Band minimum with Rashba spin–orbit coupling, in a square lattice with plane group p4

A spin-½ particle in the infinite plane has H = p² + 0.6 p₁σy − 0.6 p₂σx + V, where p₁ and p₂ are the components of −i∇ along ∇x and across it (on the side of ∇y), and

V = 0.5 C₁ + 0.2 C₂ + 0.3 C₃
C₁ = cos x + cos y
C₂ = cos 2x + cos 2y
C₃ = cos(2x − y) + cos(x + 2y)

Lengths are in units of a/2π and energies of (2πħ/a)²/2m, for a square of side a. Reciprocal vectors G = (h, j) have integer entries, and |G|² = h² + j². Bound its least energy E₁ over all Bloch vectors.

Bounds are rounded outwards (lower ones down, upper ones up), and squared distances are rounded up. Percentages come from the printed numbers.

Term by term V ≥ −(0.5×2 + 0.2×2 + 0.3×2) = −2, and subdividing the cell proves V ≥ v = −1.21. First bound E₀, the least energy of p² + V, whose eigenfunction is positive and so fully symmetric.

function | t = p² | mean square
f₁ = 1 | 0 | 1
f₂ = cos x + cos y | 1 | 1
f₃ = cos x cos y | 2 | 1/4
f₄ = cos 2x + cos 2y | 4 | 1
f₅ = cos(2x + y) + cos(x − 2y) | 5 | 1
f₆ = cos(2x − y) + cos(x + 2y) | 5 | 1
f₇ = cos 2x cos 2y | 8 | 1/4
f₈ = cos 3x + cos 3y | 9 | 1
f₉ = cos(3x − y) + cos(x + 3y) | 10 | 1

C₁f₁ = f₂
C₂f₁ = f₄
C₃f₁ = f₆
Vf₁ = 0.5 f₂ + 0.2 f₄ + 0.3 f₆
C₁f₂ = f₁ + 2 f₃ + (1/2) f₄
C₂f₂ = (1/2) f₂ + (1/2) f₅ + (1/2) f₆ + (1/2) f₈
C₃f₂ = f₃ + (1/2) f₄ + f₇ + (1/2) f₉
Vf₂ = 0.5 f₁ + 0.1 f₂ + 1.3 f₃ + 0.4 f₄ + 0.1 f₅ + 0.1 f₆ + 0.3 f₇ + 0.1 f₈ + 0.15 f₉

Orthogonal to f₁ and f₂, p² + V ≥ t + v ≥ 2 − 1.21 = 0.79. So E = −0.274 is a lower bound if the Schur complement of p² + V − E on f₁ and f₂ is nonnegative. Each other function lowers that by at most the product of its couplings over t + v − E, which leaves [[a, b], [b, c]], with
a = 0.274 − 0.04/3.064 − 0.09/4.064 ≥ 0.2387
c = 1.374 − 0.4225/1.064 − 0.16/3.064 − 0.02/4.064 − 0.0225/7.064 − 0.01/8.064 − 0.0225/9.064 ≥ 0.9128
|b| = |0.5 − 0.08/3.064 − 0.03/4.064| ≤ 0.4666
As a > 0 and ac ≥ b², E₀ ≥ −0.274. From above, f₁ + u f₂ has energy (u + 1.1 u²)/(1 + u²), and u = −0.39 gives E₀ ≤ −0.193. More functions give −0.2328 ≤ E₀ ≤ −0.2327.

Without V the least energy is min [p² − 0.6 |p|] = −0.09, so E₁ ≥ −1.300. Multiplying the minimizing spinor plane wave by that eigenfunction gives E₁ ≤ E₀ − 0.09 ≤ −0.322. Completing squares, H = (p₁ + 0.3σy)² + (p₂ − 0.3σx)² − 0.18 + V. A gauge field, even a matrix one, can't bring the kinetic energy below that of the spinor's modulus, so this diamagnetic inequality gives E₁ ≥ E₀ − 0.18 ≥ −0.413. Or give a share s of p² to the spin terms and the rest to V, and add the two parts' least energies. These rows include the best of s = 0.1, 0.2, …, 0.9:

s | spin part ≥ | lattice part ≥ | E₁ ≥
0.2 | −0.450 | −0.279 | −0.729
0.4 | −0.225 | −0.345 | −0.570
0.6 | −0.150 | −0.447 | −0.597

V's symmetries, with the spin turned to match, and time reversal leave 1/4 of the zone, a triangle with corners Γ = (0, 0), M = (1/2, 1/2) and M′ = (1/2, −1/2). Keep 138 spinor waves, and use H ≥ p² − 0.6 |p| − 1.21 on the rest, with |p| ≥ |G| − max |k|, in a Schur complement at energy 0.5, to get a lower matrix. Cut the domain into cells, and let μ be the lower matrix's least eigenvalue at k, which is at most the lowest band there. For any point c, μ − |k − c|² is concave in k, so its least value at the corners bounds the whole cell. With rounded entries, eight triangles give E₁ ≥ −0.381:

corners | μ there | c | squared distance to c | least difference
Γ, (1/4, 0), (1/4, −1/4) | −0.308, −0.352, −0.362 | (0.21, −0.15) | 0.067, 0.025, 0.012 | −0.377
Γ, (1/4, 1/4), (1/4, 0) | −0.308, −0.362, −0.352 | (0.21, 0.15) | 0.067, 0.012, 0.025 | −0.377
(1/4, −1/4), (1/2, −1/4), M′ | −0.362, −0.350, −0.318 | (0.35, −0.31) | 0.014, 0.027, 0.059 | −0.377
(1/4, −1/4), (1/2, 0), (1/2, −1/4) | −0.362, −0.326, −0.350 | (0.35, −0.17) | 0.017, 0.052, 0.029 | −0.379
(1/4, 0), (1/4, 1/4), (1/2, 0) | −0.352, −0.362, −0.326 | (0.32, 0.15) | 0.028, 0.015, 0.055 | −0.381
(1/4, 0), (1/2, 0), (1/4, −1/4) | −0.352, −0.326, −0.362 | (0.32, −0.15) | 0.028, 0.055, 0.015 | −0.381
(1/4, 1/4), (1/2, 1/4), (1/2, 0) | −0.362, −0.350, −0.326 | (0.35, 0.17) | 0.017, 0.029, 0.052 | −0.379
(1/4, 1/4), M, (1/2, 1/4) | −0.362, −0.318, −0.350 | (0.35, 0.31) | 0.014, 0.059, 0.027 | −0.377

Ritz's value at (1/4, −1/4) gives E₁ ≤ −0.361599. The slack is the distance to the best upper bound, as a share of E₀ − E₁ ≈ 0.129. Now bisect the worst cell repeatedly, each half keeping its parent's bound if that is better. Here the corner values and distances aren't rounded.

method | E₁ ≥ | slack | time
diamagnetic | −0.413 | 40% | –
sharing, s = 0.4 | −0.570 | 162% | –
one triangle | −0.568 | 160% | 21 ms
eight triangles | −0.379 | 13% | 0.2 s
30 triangles | −0.3640 | 1.9% | 0.9 s
120 triangles | −0.361601 | 0.0016% | 3.9 s

So −0.361601 ≤ E₁ ≤ −0.361599. At Γ the band is at least −0.308, so the minimum isn't there. The spin terms gain between 1.43 and 1.44 times what they do without V. At other couplings:

spin–orbit terms times | E₀ − E₁ | without V | a near-best k
0.5 | [0.030, 0.031] | 0.023 | (0.11, 0.11)
1 | [0.128, 0.129] | 0.090 | (0.25, −0.25)
1.5 | [0.298, 0.299] | 0.203 | (0.41, 0.39)